Quantum energy of scalar vibrations on the trillium lattice with two types of bond at T = 1/10

The infinite trillium lattice has sites A, B, C and D in each cell (r₁,r₂,r₃). With a bare letter meaning cell 0, the bonds of type 1 are the translates of A–C, A–C(0,0,−1), A–D(0,1,−1), A–D(1,1,−1), B–C, B–C(−1,0,0), B–D and B–D(0,0,−1); those of type 2 are the translates of A–B, A–B(0,1,0), C–D(1,0,0) and C–D(1,1,0). Each site has one displacement u, with mass 1. Bonds have energy ½κ(u − u′)², with κ = 1 on type 1 and 2 on type 2. With ħ and Boltzmann's constant 1, bound W, the excess of the quantum over the classical mean energy per mode.

Bounds are rounded outwards (lower ones down, upper ones up), and the gaps between them come from the printed numbers.

W is the mean of g = T(y coth y − 1), y = 5√x, over the eigenvalues x = ω² of D, the matrix of force constants. As a sum of 2Tx/(x + ν²) over Matsubara frequencies ν, g(x) has derivatives of alternating sign. The largest absolute row sum of D is 16, so x ≤ 16.

Summing the squares in a row of Dᵏ gives the diagonal of D²ᵏ.
D²: 8² + 2×2² + 4×1² = 76; D⁴: 76² + 2×31² + 4×14² + 2×4² + 12×2² + 10×1² = 8572; D⁶: 788² + 2×400² + 4×167² + 2×90² + 4×43² + 8×38² + 2×20² + 4×18² + 4×16² + 6×8² + 14×4² + 20×2² + 8×1² = 1091464.

For k = 0, 1, …, the moments mₖ = ⟨xᵏ⟩ begin 1, 8, 76, 788, 8572, 95888, 1091464, 12570356. The means of (16 − x)xᵏ begin 8, 52, 428, 4036, 41264, 442744.

A Gauss, Radau or Lobatto rule replaces the spectrum by a few weighted nodes with the same moments up to order K, fixing none, one or both ends of x's range as nodes. The others are the roots of a polynomial that is orthogonal under the weight which vanishes at those ends. The rule integrates a Hermite interpolant of g, whose remainder has one sign, so rules with a node at 0 give lower bounds and the others upper bounds.
K = 1: Lobatto gives (1/2) g(0) + (1/2) g(16), so W ≥ 0.950.
   Gauss gives g(8), so W ≤ 1.315.
K = 2: Radau gives (3/19) g(0) + (16/19) g(19/2), so W ≥ 1.213.
   Radau gives (16/19) g(13/2) + (3/19) g(16) ≈ 0.9893 + 0.3000, so W ≤ 1.290.
K = 3: Lobatto gives (45/428) g(0) + 0.8132 g(107/13) + (33/404) g(16) ≈ 0 + 1.085 + 0.155, so W ≥ 1.240.
   Gauss, from the roots of x² − 15x + 44, gives (3/7) g(4) + (4/7) g(11) ≈ 0.3857 + 0.8905, so W ≤ 1.277.
K = 4: Radau, from the roots of 11x² − 181x + 636, gives (2/53) g(0) + 0.4679 g(5.086) + 0.49437 g(11.369) ≈ 0 + 0.4808 + 0.7840, so W ≥ 1.264.
   Radau, from the roots of 15x² − 209x + 556, gives 0.36645 g(3.5803) + 0.61074 g(10.353) + (6/263) g(16) ≈ 0.3100 + 0.9215 + 0.0433, so W ≤ 1.275.
K = 5: Lobatto, from the roots of 556x² − 8715x + 28577, gives 0.029316 g(0) + 0.43026 g(4.671) + 0.531683 g(11.0034) + 0.0087456 g(16) ≈ 0 + 0.4219 + 0.8287 + 0.0166, so W ≥ 1.2672.
   Gauss, from the roots of 8x³ − 165x² + 963x − 1468, gives 0.1777 g(2.389) + 0.3957 g(6.602) + 0.42659 g(11.634) ≈ 0.1196 + 0.4688 + 0.6849, so W ≤ 1.2733.
K = 6: Radau, from the roots of 367x³ − 8514x² + 59721x − 121961, gives 0.01690 g(0) + 0.28380 g(3.6146) + 0.317814 g(7.80517) + 0.38149 g(11.779) ≈ 0 + 0.24140 + 0.41217 + 0.61650, so W ≥ 1.2700.
   Radau, from the roots of 1117x³ − 21750x² + 116511x − 157223, gives 0.13677 g(2.054) + 0.39685 g(6.005) + 0.46349 g(11.413) + 0.0028858 g(16) ≈ 0.0843 + 0.4466 + 0.7366 + 0.0055, so W ≤ 1.2730.

Gaps are relative to the last row's midpoint, W ≈ 1.27, and some odd K are skipped.
K | W ≥ | W ≤ | gap/W
6 | 1.2700 | 1.2730 | 0.24%
7 | 1.2706 | 1.2726 | 0.16%
8 | 1.27154 | 1.27248 | 0.074%
10 | 1.27194 | 1.27231 | 0.029%
12 | 1.27208 | 1.27225 | 0.013%
14 | 1.272149 | 1.272218 | 0.0054%
16 | 1.272172 | 1.272205 | 0.0026%
These rules and 16 exact moments took 0.2 s. The Wigner–Kirkwood series begins 20/3 − 950/9 + 492500/189 − 13393750/189 ≈ −68359, with growing terms. At K = 8, knowing only x ≤ 32 gives W ≤ 1.27253, and having no ceiling W ≤ 1.27256, which multiply the gap by 1.1 and 1.1.

Taking diagonal elements on D alone, with moments 1, 8, 76, 788, 8572, 95888, …, bounds its kinetic energy per coordinate: 0.686086 ≤ ⟨p²/2m⟩ ≤ 0.686103, where classically it is 1/20.